Five quantum particles joined as a network of 10 bonds: bounds from springs

Five distinguishable particles of mass 1, except that number 5 has mass 4, move in the three-dimensional continuum at zero total momentum. They are bonded along 12, 13, 14, 15, 23, 24, 25, 34, 35, 45, and H = Σpᵢ²/2mᵢ + Σ_bonds v(r), with ħ = 1. Bound the ground-state energy E for v = √r and v = r⁴.

Bounds are rounded outwards (lower ones down, upper ones up), and the constants in their formulas in the safe direction. Percentages come from the printed numbers.

If the kinetic energy is at least Σap², with each p conjugate to its bond, then E is at least the sum of the lowest levels e(a) of ap² + v. The naive split divides each particle's 1/2m equally among its bonds. Any springs kr²/2 on the bonds give a split that wastes nothing: if their ground state has ⟨r²⟩ = (3/2)D on a bond, then a = kD²/2 and p = Σₗ⟨rₗ·r⟩pₗ/⟨r²⟩ (optimized Hall–Post). In the tables D, a and e are rounded down in turn, and sums count each bond of a row. For k = 1 the normal modes' z = ω² solve (z − 2)(z − 5)³ = 0, and are 2, 5, 5, 5, so Σω = ΣD ≈ 8.122.
bonds | naive a | D | a
12, 13, 14, 23, 24, 34 | 1/8 + 1/8 = 1/4 | 0.89442 | 0.39999
15, 25, 35, 45 | 1/8 + 1/32 = 5/32 | 0.68896 | 0.23733

For v = √r, scaling gives e(a) ≥ 1.83339 a^(1/5). The best springs obey k ∝ 1/D^(3/4), solved by iteration (0.05 s) and rounded.
bond | naive e | e at k = 1 | tuned k | D | a | e
12 (×6) | 1.389 | 1.52638 | 0.79 | 0.98058 | 0.37980 | 1.51065
15 (×4) | 1.264 | 1.37507 | 1 | 0.72127 | 0.26011 | 1.40051
Summing over bonds gives E ≥ 13.390 (naive), 14.65856 (k = 1) and 14.66594 (tuned k). Parabolas α + 0.302 kr²/2 that touch v lie above it, so envelope theory gives Σα + (3/2)Σω ≤ 9.308 + 11.300 × √0.302, and E ≤ 15.518. A Gaussian with variances sD has ⟨H⟩ ≤ 2.8249/s + 11.910 s^(1/4), so E ≤ 14.732 at s = 0.959. Write it as exp(−ρ²/4s). Any function of this hyperradius ρ sees at most −0.94164∇² + 6.5012 √ρ in 12 dimensions, the operator that reproduces those terms, so E ≤ 14.712. A sum of 50 Gaussians reaches 14.698 (9.1 s).
Thus 14.66594 ≤ E ≤ 14.698. Relative to the best upper bound, the three splits fall short by 8.9%, 0.27% and 0.22%, and the envelope misses by 5.6%. Tuning the springs closes 19% of the gap left at k = 1.

For v = r⁴, scaling gives e(a) ≥ 3.79967 a^(2/3). The best springs obey k ∝ D, solved by iteration (0.04 s) and rounded.
bond | naive e | e at k = 1 | tuned k | D | a | e
12 (×6) | 1.507 | 2.0627 | 1 | 0.91192 | 0.41579 | 2.1167
15 (×4) | 1.102 | 1.4565 | 0.81 | 0.73480 | 0.21867 | 1.3791
Summing over bonds gives E ≥ 13.450 (naive), 18.2022 (k = 1) and 18.2166 (tuned k). Parabolas α + 3.1 kr²/2 that touch v lie below it, so envelope theory gives Σα + (3/2)Σω ≥ −5.181 + 11.778 × √3.1, and E ≥ 15.556. A Gaussian with variances sD has ⟨H⟩ ≤ 2.9447/s + 107.25 s², so E ≤ 18.448 at s = 0.239. Functions of its hyperradius see at most −0.98157∇² + 0.63840 ρ⁴ in 12 dimensions, so E ≤ 18.362. A sum of 50 Gaussians reaches 18.314 (1.8 s).
Thus 18.2166 ≤ E ≤ 18.314. Relative to the best upper bound, the three splits fall short by 27%, 0.61% and 0.53%, and the envelope misses by 15%. Tuning the springs closes 13% of the gap left at k = 1.